Bounds on ground-state correlations in the Kondo lattice model on the honeycomb lattice at n = 1

Spin-½ electrons move on an infinite two-dimensional lattice with sites A and B in each cell. Each site i also has a localized spin ½, labelled i′. Each cell's bonds, with the far end's cell offset in brackets, are A–B, B–A(1,0), B–A(0,1). Each site has three bonds.

  H = −Σ_bonds t T_ij + Σ_sites J_K S_i·S_i′,

with T_ij = Σ_σ (c†_iσ c_jσ + h.c.), q_i = n_i − 1 and S_i the spin at i. Here t = 1 and J_K = −2. There is n = 1 electron per site, and e is the ground-state energy per site. What can be proved about ⟨S(A00)·S(A00′)⟩ and ⟨T(A00,B00)⟩ and about other local means, in any ground state averaged over the translations and point symmetries of H? Sites are named by position, so B10 is site B of cell (1,0).

Bounds and proved ranges are rounded outwards (lower ends down, upper ends up). Percentages and ratios come from the printed numbers.

Averaging also over spin rotations and the particle–hole symmetry changes none of the means bounded here. The state's expectation values (moments) have the given density, and obey four more kinds of constraint. Minimizing and maximizing a mean over all symmetric moments that do so is a semidefinite program, whose dual certifies the range.

Positivity: ⟨O†O⟩ ≥ 0 for every O on one bond, and for all linear combinations of the following. Operators are taken from windows: those of radius 0 to 3, counted in bonds, around the site A00 hold 1, 4, 10 and 19 sites. The largest supplies c_i; {b_i, S_i′ c_i}. That of radius 2 supplies S_i; {n_i, n_i², S_i S_i′}; c_i c_i; c†_i c_j; c_i c_j; q_i c_j; S_i c_j; c†_i c_j c_j. Here a pair i, j is a bond; b_iσ = (2n_i,−σ − 1)c_iσ. Adjoints and all spin components are included, and an index may be primed. Positivity is also imposed for all O on the sites A00 B00 A01. These involve 789 moments and give e ≥ −1.7486.

Energy: a ground state lies below every trial state. Uncorrelated sites, filled at random so as to minimize just the on-site terms, have energy −0.5. A Fermi sea among frozen local spins (hardly any net spin) gives e ≤ −1.6715. Separate strips holding 13/15 of the bonds, in matrix-product states of bond dimension 50, give e ≤ −1.5424. So the moments' energy is held below −1.6715.

Stationarity: ⟨[H, O]⟩ = 0 for every number-conserving O. A search among O of low degree gave nine independent equations with no new moments, raising the bound to −1.7479.

Stability: the state is a ground state of H − μN for some chemical potential μ, so ⟨O†[H − μN, O]⟩ ≥ 0. This is imposed for linear combinations of one-site operators from the window of radius 2. Particle–hole symmetry allows μ = 0, so they may add or remove particles. For Hermitian O it is the sum rule ⟨[O, [H, O]]⟩ ≥ 0:
  O = q(A00) gives 3⟨T(A00,B00)⟩ ≥ 0;
  O = Sᶻ(A00) gives (4/3)⟨S(A00)·S(A00′)⟩ + 0.75⟨T(A00,B00)⟩ ≥ 0.

The table has the proved ranges as constraints are added, and then as some are weakened again.
constraints | ⟨S(A00)·S(A00′)⟩ | ⟨T(A00,B00)⟩ | seconds
single bonds and energy | −0.358 to 0.236 | 0.799 to 2.000 | 0.1
positivity and energy | 0.037 to 0.169 | 0.889 to 1.064 | 14
+ stationarity | 0.046 to 0.137 | 0.932 to 1.053 | 14
+ stability | 0.063 to 0.137 | 0.932 to 1.040 | 15
no energy ceiling | 0.054 to 0.151 | 0.829 to 1.040 | 15
no energy ceiling and no stability | −0.597 to 0.250 | −1.051 to 1.054 | 12
For ⟨S(A00)·S(A00′)⟩, stationarity narrows the range by 31%, and stability then narrows it by 19%. With no ceiling it is 1.3 times as wide, and there stability cuts 89% of the range. For ⟨T(A00,B00)⟩, stationarity narrows the range by 31%, and stability then narrows it by 11%. With no ceiling it is 2.0 times as wide, and there stability cuts 90% of the range.

With all constraints, and P_ij = c†_i↑ c†_i↓ c_j↓ c_j↑ + h.c., the proved ranges are these, beside uncertified values.
mean | bonds apart | proved range | best trial state
⟨q(A00)²⟩ | 0 | 0.361 to 0.538 | 0.435
⟨T(A00,B00)⟩ | 1 | 0.932 to 1.040 | 0.995
⟨S(A00)·S(A00′)⟩ | 0 | 0.063 to 0.137 | 0.090
⟨S(A00)·S(B00)⟩ | 1 | −0.193 to −0.048 | −0.125
⟨S(A00′)·S(B00′)⟩ | 1 | −0.486 to 0.245 | −0.250
⟨S(A00)·S(A01)⟩ | 2 | −0.109 to 0.123 | 0.033
⟨S(A00′)·S(A01′)⟩ | 2 | −0.364 to 0.250 | 0.250
⟨q(A00) q(B00)⟩ | 1 | −0.264 to 0.005 | −0.124
⟨q(A00) q(A01)⟩ | 2 | −0.128 to 0.201 | −0.002
⟨P(A00,B00)⟩ | 1 | 0.018 to 0.219 | 0.124

The sign of the spin correlation is antiferromagnetic for ⟨S(A00)·S(B00)⟩, and ferromagnetic for ⟨S(A00)·S(A00′)⟩, and left open for ⟨S(A00′)·S(B00′)⟩, ⟨S(A00)·S(A01)⟩ and ⟨S(A00′)·S(A01′)⟩. The energy itself is known to 6.5% of the 1.1715 gained over the uncorrelated sites: −1.7479 ≤ e ≤ −1.6715.